Bose–Bose mixture on the Cairo pentagonal lattice at filling 1/2 + 1/2

Each site of the infinite Cairo pentagonal lattice holds any number of bosons a and b, with n = n_a + n_b. An A site (1/3 of all) has 4 AB bonds, and a B site has 2 AB bonds and 1 BB bond.
H = −Σ_AB K_ij − ½ Σ_BB K_ij + Σ u_i, with K_ij = a_i†a_j + b_i†b_j + h.c. and u = 6n_a(n_a − 1) + 6n_b(n_b − 1) − 3n_a n_b.
Bound e, the lowest energy per site at mean density ⟨n_a⟩ = 1/2 and ⟨n_b⟩ = 1/2.

Bounds and percentage ranges are rounded outwards (lower ends down, upper ends up). Gaps and other percentages come from the printed numbers.

Anderson's bound writes H as a sum of overlapping cluster Hamiltonians h, each at least its lowest level. A chemical potential handles the density: replacing u by v = u + 2n shifts e by 2. Each h conserves N = Σ n, so small N can be diagonalized (levels at or near the minimum are rounded down, to certified floors). For the tail of large N, h is bounded by a sum of one-site floors, since ±K_ij ≤ n_i + n_j, and minimizing over the composition gives u ≥ (9/4)n² − 6n.
An AB bond, from A to B, has h = −K₁₂ + ¼v₁ + 0.4v₂. On |0, ab⟩, |b, a⟩, |a, b⟩, |ab, 0⟩ it is [0.4, −1, −1, 0; −1, 1.3, 0, −1; −1, 0, 1.3, −1; 0, −1, −1, 1/4]. For N = 0…5 the lowest levels, with their (N_a, N_b), are 0, −0.361 (1, 0), −1.2483 (1, 1), −0.924 (2, 1), −1.09 (2, 2), 0.828 (3, 2). For whole n the floor is 0.5625n² − 2n ≥ 2n − 7 on A and 0.9n² − 2.6n ≥ 2n − 5.7 on B, so h ≥ 2N − 12.7, which is at least −0.7 from N = 6 on.
A BB bond has h = −½K₁₂ + 0.2(v₁ + v₂). On |a, b⟩, |ab, 0⟩ (symmetrized) it is [0.8, −1; −1, 0.2]. For N = 0…5 the lowest levels, with their (N_a, N_b), are 0, −0.1 (1, 0), −0.5441 (1, 1), −0.273 (2, 1), −0.328 (2, 2), 1.101 (3, 2). For whole n the floor is 0.45n² − 1.3n ≥ n − 2.85 on each end, so h ≥ N − 5.7, which is at least 0.3 from N = 6 on.
So e ≥ −2 + 4/3 × (−1.2483) + 1/3 × (−0.5441) ≥ −3.846.

For the star of bonds around an A site, let h be 0.85u + 2.07n at the centre, plus the mean of 1.36u + 3.2n − 3.4K over its 4 AB neighbours. For N = 0…7 the lowest levels, with their (N_a, N_b), are 0, −0.38 (1, 0), −1.336 (1, 1), −1.42 (2, 1), −1.7938 (2, 2), −1.662 (3, 2), −1.787 (3, 3), −1.409 (4, 3), and none is below −1.301 from there to N = 14. For whole n the floor is 1.9125n² − 6.43n ≥ 3n − 11.21 on the centre and 0.765n² − 2.09n ≥ 3n − 8.385 on each of 4 tips, so h ≥ 3N − 44.75, which is at least 0.25 from N = 15 on.
For the star of bonds around a B site, let h be 0.23u + 0.54n at the centre, plus the mean of 0.075u + 0.14n − 0.3K over its 2 AB neighbours, plus 0.09u + 0.21n − 0.25K for its BB neighbour. For N = 0…9 the lowest levels, with their (N_a, N_b), are 0, −0.055 (1, 0), −0.216 (1, 1), −0.24 (2, 1), −0.3148 (2, 2), −0.29 (3, 2), −0.3149 (3, 3), −0.169 (4, 3), −0.091 (4, 4), 0.216 (5, 4), and none is below 0.471 from there to N = 13. For whole n the floor is 0.5175n² − 1.39n ≥ 0.45n − 1.61 on the centre, 0.084375n² − 0.305n ≥ 0.45n − 1.67 on each of 2 tips and 0.2025n² − 0.58n ≥ 0.45n − 1.2675 on one tip, so h ≥ 0.45N − 6.2175, which is at least 0.0825 from N = 14 on.
The stars add up to H with u replaced by u + 2.35n, so e ≥ −2.35 + 1/3 × (−1.7938) + 2/3 × (−0.3149) ≥ −3.158.

Trial states bound e from above. The best Gutzwiller product of one-site states that was found has probabilities P(0), P(1), … ≈ 0.254, 0.390, 0.319, 0.035, 0.002, <0.001, … with |⟨a⟩| = 0.65 and |⟨b⟩| = 0.65 on A, and 0.360, 0.367, 0.257, 0.015, 0.001, <0.001, … with |⟨a⟩| = 0.58 and |⟨b⟩| = 0.58 on B. From its unrounded amplitudes, on-site energy −0.536 and hopping −2.2218 give e ≤ −2.757. Products of clusters of 2 sites, holding 1/4 of the AB bonds and 1/2 of the BB bonds, give −2.791. Those of 3 sites, holding 1/2 of the AB bonds, give −2.819.

In the table, a cluster's bonds first have equal weights within a class, each with its share of its ends. Then each u, n_a, n_b and bond gets its own weight. The chemical potential is optimized for every entry. Sectors up to the listed N (lower for a row's smaller clusters) are certified one by one, on symmetric states, which hold the lowest level by Perron–Frobenius. An asterisk means that the tail's floor is reached, so a higher N could do better. Gaps from the reweighted bounds to −2.819 are relative to T = 2.25, the size of the hopping energy in the cluster product.
clusters | sites | N ≤ | states in the largest sector | e ≥ (equal) | e ≥ (reweighted) | gap | seconds
bonds | 2, 2 | 18 | 100 | −3.844 | −3.843 | 46% | 4
pairs of adjacent bonds of one class + BB bonds | 3, 3, 2 | 10 | 225 | −3.444 | −3.383 | 25% | 3
stars | 5, 4 | 15 | 8579 | −3.179 | −3.158* | 15% | 16

For the stars, leaving the weights of n, of u or of the bonds unoptimized gives −3.173, −3.171 or −3.170. With all weights free, also making equivalent sites agree on every P(n) up to n = 4 gives −3.152. Thus −3.152 ≤ e ≤ −2.819, and the Gutzwiller bound is too high by 2.7% to 18% of T.

With the hopping scaled by s, using reweighted pairs of adjacent bonds of one class + BB bonds:
s | e ≥ | Gutzwiller e ≤
1/4 | −1.692 | −1.503
1/2 | −2.164 | −1.781
3/4 | −2.750 | −2.230
5/4 | −4.047 | −3.335
3/2 | −4.732 | −3.950
2 | −6.144 | −5.254
As e is concave in s, the true hopping energy at s = 1 is at least (−6.144 + 2.819)/1 = −3.325 and at most (−2.819 + 1.692)/0.75 < −1.502.